An electron and a repulsive charge in a spherical cavity with a Robin wall: Temple and Lehmann bounds

In effective atomic units, H = −½∇² + 1/r acts in the 3D continuum region r < 3, with ∂ψ/∂r = −½ψ at r = 3. Enclose E, the lowest level with ℓ = 2. Levels are counted within that sector.

Bounds, including intermediate ones, are rounded outwards (lower ones down, upper ones up). Gaps and percentages come from the printed numbers.

If E < ρ ≤ E₂, the second level, then (H − E)(H − ρ) ≥ 0. That gives Temple's E ≥ ⟨H⟩ − variance/(ρ − ⟨H⟩) whenever ⟨H⟩ < ρ. Since 1/r ≥ 1/3, and the second level without it is at least 3.139, E₂ ≥ 3.472. Rounding down, take ρ = 3.4.

Put r = 3x and write the radial function as r² f(x). On 0 < x < 1,
  Hf = [−x f″ − 6f′ + 6f]/(18x).
The measure is x⁶ dx, and f needs f′(1) = −(7/2)f(1). The first three basis functions are
  f₁ = 9 − 7x,  Hf₁ = (16/3)/x − 7/3
  f₂ = 11x − 9x²,  Hf₂ = −(11/3)/x + 32/3 − 3x
  f₃ = 13x² − 11x³,  Hf₃ = −91/9 + 19x − (11/3)x²
i, j | ⟨fᵢ, fⱼ⟩ | ⟨fᵢ, Hfⱼ⟩ | ⟨Hfᵢ, Hfⱼ⟩
1, 1 | 319/252 | 41/24 | 313/135
1, 2 | 403/360 | 253/168 | 15347/7560
2, 2 | 499/495 | 391/280 | 1936/945
1, 3 | 1 | 121/90 | 919/504
2, 3 | 201/220 | 467/360 | 7733/3780
3, 3 | 719/858 | 2017/1620 | 10769/4860

Alone, f₁ has ⟨H⟩ = 861/638 ≈ 1.34953 and variance 0.01033. Subtracting 0.01033/2.050 ≈ 0.00504 gives E ≥ 1.34449.
The 2×2 secular equation 178101ε² − 917260ε + 913330 = 0 has roots 1.3492 and 3.8011 (rounded up), so E ≤ 1.3492. Lehmann's vector, which maximizes the Temple bound, is near
  f = 7f₁ − f₂ = 63 − 60x + 9x²,
  Hf = 41/x − 27 + 3x,
with ⟨H⟩ = 98593/72940 ≈ 1.35170 and variance 0.01474. Subtracting 0.01474/2.048 ≈ 0.00720 gives E ≥ 1.34450.
The 3×3 secular equation ε³ − 12.62381ε² + 43.57172ε − 38.23990 ≈ 0 has roots 1.3477, 3.7908 and 7.4854 (rounded up), so E ≤ 1.3477. Lehmann's vector is near
  f = 3f₁ + 7f₂ − 4f₃ = 27 + 56x − 115x² + 44x³,
  Hf = −(29/3)/x + 973/9 − 97x + (44/3)x²,
with ⟨H⟩ ≈ 1.34766956 and variance 1.1698e-4. Subtracting 1.1698e-4/2.0523 ≈ 0.00005700 gives E ≥ 1.3476125.

More polynomials close the gap, which is given relative to Δ = E₂ − E ≈ 2.40:
functions | Ritz upper | Temple with Ritz's vector | Lehmann lower | gap/Δ | seconds
1 | 1.3496 | 1.3444 | 1.3444 | 0.0022 | 0.001
2 | 1.3492 | 1.3441 | 1.3445 | 0.0020 | 0.002
3 | 1.347637 | 1.347610 | 1.347615 | 9.2e-6 | 0.003
4 | 1.347634 | 1.347619 | 1.347621 | 5.4e-6 | 0.004
6 | 1.3476321429 | 1.3476321327 | 1.3476321349 | 3.3e-9 | 0.006

The lower bound that each floor gives, with three functions (the last is min Hψ/ψ for a polynomial with one node):
floor | ρ | Lehmann
potential's minimum | 3.472 | 1.3476164
local energy | 3.74 | 1.3476246
At ρ = 3.4, raising the lower bound from 1.347615 to 1.3476321349 closes 78% of the 3-function gap.

Local-energy bounds on the same level with ∂ψ/∂r = −σψ at r = 3:
σ | lower | upper
0 | 1.0308 | 1.0309
0.3 | 1.2347 | 1.2348
3 | 1.9746 | 1.9747
∞ (ψ = 0) | 2.3828 | 2.3829